One electron on the bare nuclei of C₃H₆O₂ (SMILES COCC=O)

The 11 nuclei of C₃H₆O₂ are fixed by this idealized Z-matrix, in bohr and degrees:
C1
O2 C1 2.7
C3 O2 2.7 C1 112
C4 C3 2.85 O2 112 C1 −80
O5 C4 2.3 C3 124 O2 125
H6 C1 2.05 O2 110 C3 −60
H7 C1 2.05 O2 111 C3 60
H8 C1 2.05 O2 108 C3 180
H9 C3 2.05 O2 111 C1 45
H10 C3 2.05 O2 108 C1 165
H11 C4 2.1 C3 115 O2 −55
One nonrelativistic electron in ℝ³ has H = −½Δ − Σ Zᵢ/rᵢ in atomic units. We enclose the deepest levels of this ion, C₃H₆O₂³⁹⁺.

Bounds are rounded outwards (lower ones down, upper ones up). Percentages come from the printed numbers.

Near a nucleus Z, the other 10 attract by Φ + U₁ + U₂ + …, where the multipole Uₗ has the angular mean square (Mₗrˡ)²/(2l+1), so M₁ is the field. Its 1s level should be near e = −Z²/2 − Φ. Distances are shown rounded, but all sums use them unrounded.
C1: Φ = 8/2.7 + 6/4.48 + 6/5.81 + 8/7.01 + 3×1/2.05 + 1/4.79 + 1/6.19 + 1/6.70 ≈ 8.460, so e ≈ −26.460. The fields, 1.1 from O2, 0.30 from C3, 0.24 from H6, 0.24 from H7 and 6 more, combine to M₁ = 1.43; M₂ = 0.344 and M₃ = 0.246.
O2: Φ = 2×6/2.7 + 6/4.60 + 8/6.47 + 1/3.91 + 2×1/3.93 + 2×1/3.86 + 1/5.19 ≈ 8.459, so e ≈ −40.459. The fields, 0.82 from C1, 0.82 from C3, 0.28 from C4, 0.19 from O5 and 6 more, combine to M₁ = 1.41; M₂ = 0.410 and M₃ = 0.200.
C3: Φ = 6/4.48 + 8/2.7 + 6/2.85 + 8/4.55 + 1/4.96 + 1/4.99 + 1/6.22 + 2×1/2.05 + 1/4.19 ≈ 9.942, so e ≈ −27.942. The fields, 1.1 from O2, 0.74 from C4, 0.39 from O5, 0.30 from C1 and 6 more, combine to M₁ = 1.18; M₂ = 0.346 and M₃ = 0.284.
C4: Φ = 6/5.81 + 8/4.60 + 6/2.85 + 8/2.3 + 1/6.69 + 1/5.27 + 1/7.55 + 1/4.07 + 1/3.91 + 1/2.1 ≈ 9.803, so e ≈ −27.803. The fields, 1.5 from O5, 0.74 from C3, 0.38 from O2, 0.23 from H11 and 6 more, combine to M₁ = 1.07; M₂ = 0.720 and M₃ = 0.369.
O5: Φ = 6/7.01 + 8/6.47 + 6/4.55 + 6/2.3 + 1/7.52 + 1/6.01 + 1/8.88 + 1/4.88 + 1/5.73 + 1/3.83 ≈ 7.071, so e ≈ −39.071. The fields, 1.1 from C4, 0.29 from C3, 0.19 from O2, 0.12 from C1 and 6 more, combine to M₁ = 1.80; M₂ = 0.572 and M₃ = 0.221.

Cutting space into disjoint balls and their exterior, with Neumann conditions, lowers every level. For a nucleus alone in a ball of radius d, the slopes of hydrogen's regular s and p solutions at Zd give floors, in units of Z²: O (d = 0.7) has its first two levels above −0.503×64 and −0.181×64; C (d = 0.9) has its first two levels above −0.504×36 and −0.183×36; H (d = 0.6) has no level under −2.557. In O2's ball the others attract by at most Σ Z/(distance − 0.7) ≈ 2×6/2 + 6/3.90 + 8/5.77 + 1/3.21 + 2×1/3.23 + 2×1/3.16 + 1/4.49, which rounds up to 10.8. The exterior's potential is harmonic, so it is lowest on some ball's surface. For each ball, here are that attraction, the floors under its first two levels, and the floor under the potential on its surface.
ball | others | first | second | surface
C1 | 11.9 | −30.1 | −18.5 | −18.6
O2 | 10.8 | −43.0 | −22.4 | −22.3
C3 | 14.2 | −32.4 | −20.8 | −20.9
C4 | 14.3 | −32.5 | −20.9 | −21.0
O5 | 8.9 | −41.1 | −20.5 | −20.4
H9 (the worst H) | 12.8 | −15.4 | – | −14.5
So at most 5 levels lie under ρ = −22.4, set by O2's second level, and the ground energy is at least −43, against −800 for the united atom.

With that count, Temple's lower bound lies about σ²/(−22.4 − e) under the energy of a trial function with variance σ². A plain 1s has σ² ≈ M₁²/Z² + 9M₂²/2Z⁴ + 45M₃²/Z⁶. The factor 1 + Σ Uₗ(1/(lZ²) + r/((l+1)Z)), over l ≤ L, cancels those multipoles and gains about 9M₁²/4Z⁴ + 15M₂²/2Z⁶ + 525M₃²/8Z⁸.
C1: σ² ≈ 1.43²/36 + 0.344²/288 + 0.246²/1037 ≈ 0.057, and with every remainder bounded it is at most 0.058, costing 0.058/4.06 = 0.014. Polarizing gains 0.0036 + 1.9×10⁻⁵ + 2.4×10⁻⁶, and leaves σ² ≤ 0.00091, 0.00022, 0.00014 for L = 1, 2, 3.
O2: σ² ≈ 1.41²/64 + 0.410²/910 + 0.200²/5825 ≈ 0.031, and with every remainder bounded it is at most 0.032, costing 0.032/18.1 = 0.0018. Polarizing gains 0.0011 + 4.8×10⁻⁶ + 1.6×10⁻⁷, and leaves σ² ≤ 0.00021, 1.8×10⁻⁵, 9.2×10⁻⁶ for L = 1, 2, 3.
C3: σ² ≈ 1.18²/36 + 0.346²/288 + 0.284²/1037 ≈ 0.039, and with every remainder bounded it is at most 0.040, costing 0.040/5.54 = 0.0072. Polarizing gains 0.0024 + 1.9×10⁻⁵ + 3.2×10⁻⁶, and leaves σ² ≤ 0.00061, 0.00017, 6.7×10⁻⁵ for L = 1, 2, 3.
C4: σ² ≈ 1.07²/36 + 0.720²/288 + 0.369²/1037 ≈ 0.034, and with every remainder bounded it is at most 0.035, costing 0.035/5.40 = 0.0065. Polarizing gains 0.0020 + 8.3×10⁻⁵ + 5.3×10⁻⁶, and leaves σ² ≤ 0.0021, 0.00026, 7.5×10⁻⁵ for L = 1, 2, 3.
O5: σ² ≈ 1.80²/64 + 0.572²/910 + 0.221²/5825 ≈ 0.051, and with every remainder bounded it is at most 0.052, costing 0.052/16.7 = 0.0031. Polarizing gains 0.0018 + 9.4×10⁻⁶ + 1.9×10⁻⁷, and leaves σ² ≤ 0.00052, 3.9×10⁻⁵, 2.7×10⁻⁵ for L = 1, 2, 3.

Lehmann's method treats the 5 functions together: if (H−λ)(H−ρ) is negative on the span of m of them, m levels lie between λ and ρ. Terms between sites are bounded by Cauchy–Schwarz. This and Ritz's upper bounds take 0.6 s of interval arithmetic. The table has each level's enclosure without polarization, its widths before rounding as L grows, and the best enclosure.
level | near | L=0 | widths at L=1, 2, 3 | best | width/Φ
1 | O2 | [−40.4612, −40.4594] | 1×10⁻⁵, 9×10⁻⁷, 4×10⁻⁷ | [−40.4605286, −40.4605281] | 6×10⁻⁶%
2 | O5 | [−39.0738, −39.0706] | 3×10⁻⁵, 2×10⁻⁶, 1×10⁻⁶ | [−39.072478, −39.072476] | 3×10⁻⁵%
3 | C3 | [−27.9488, −27.9416] | 0.0001, 3×10⁻⁵, 1×10⁻⁵ | [−27.94409, −27.94406] | 0.0003%
4 | C4 | [−27.8096, −27.8031] | 0.0004, 5×10⁻⁵, 2×10⁻⁵ | [−27.80527, −27.80524] | 0.0003%
5 | C1 | [−26.474, −26.459] | 0.0002, 5×10⁻⁵, 3×10⁻⁵ | [−26.46335, −26.46330] | 0.0006%

The O levels spread over at least 1.38, from O2 up to O5. The C levels spread over at least 1.48, from C3 up to C1. To more digits C1's e is in [−26.4597205, −26.4597204], so level 5 lies between 0.00357 and 0.00363 below it. The balls' −43 was 6.3% too low.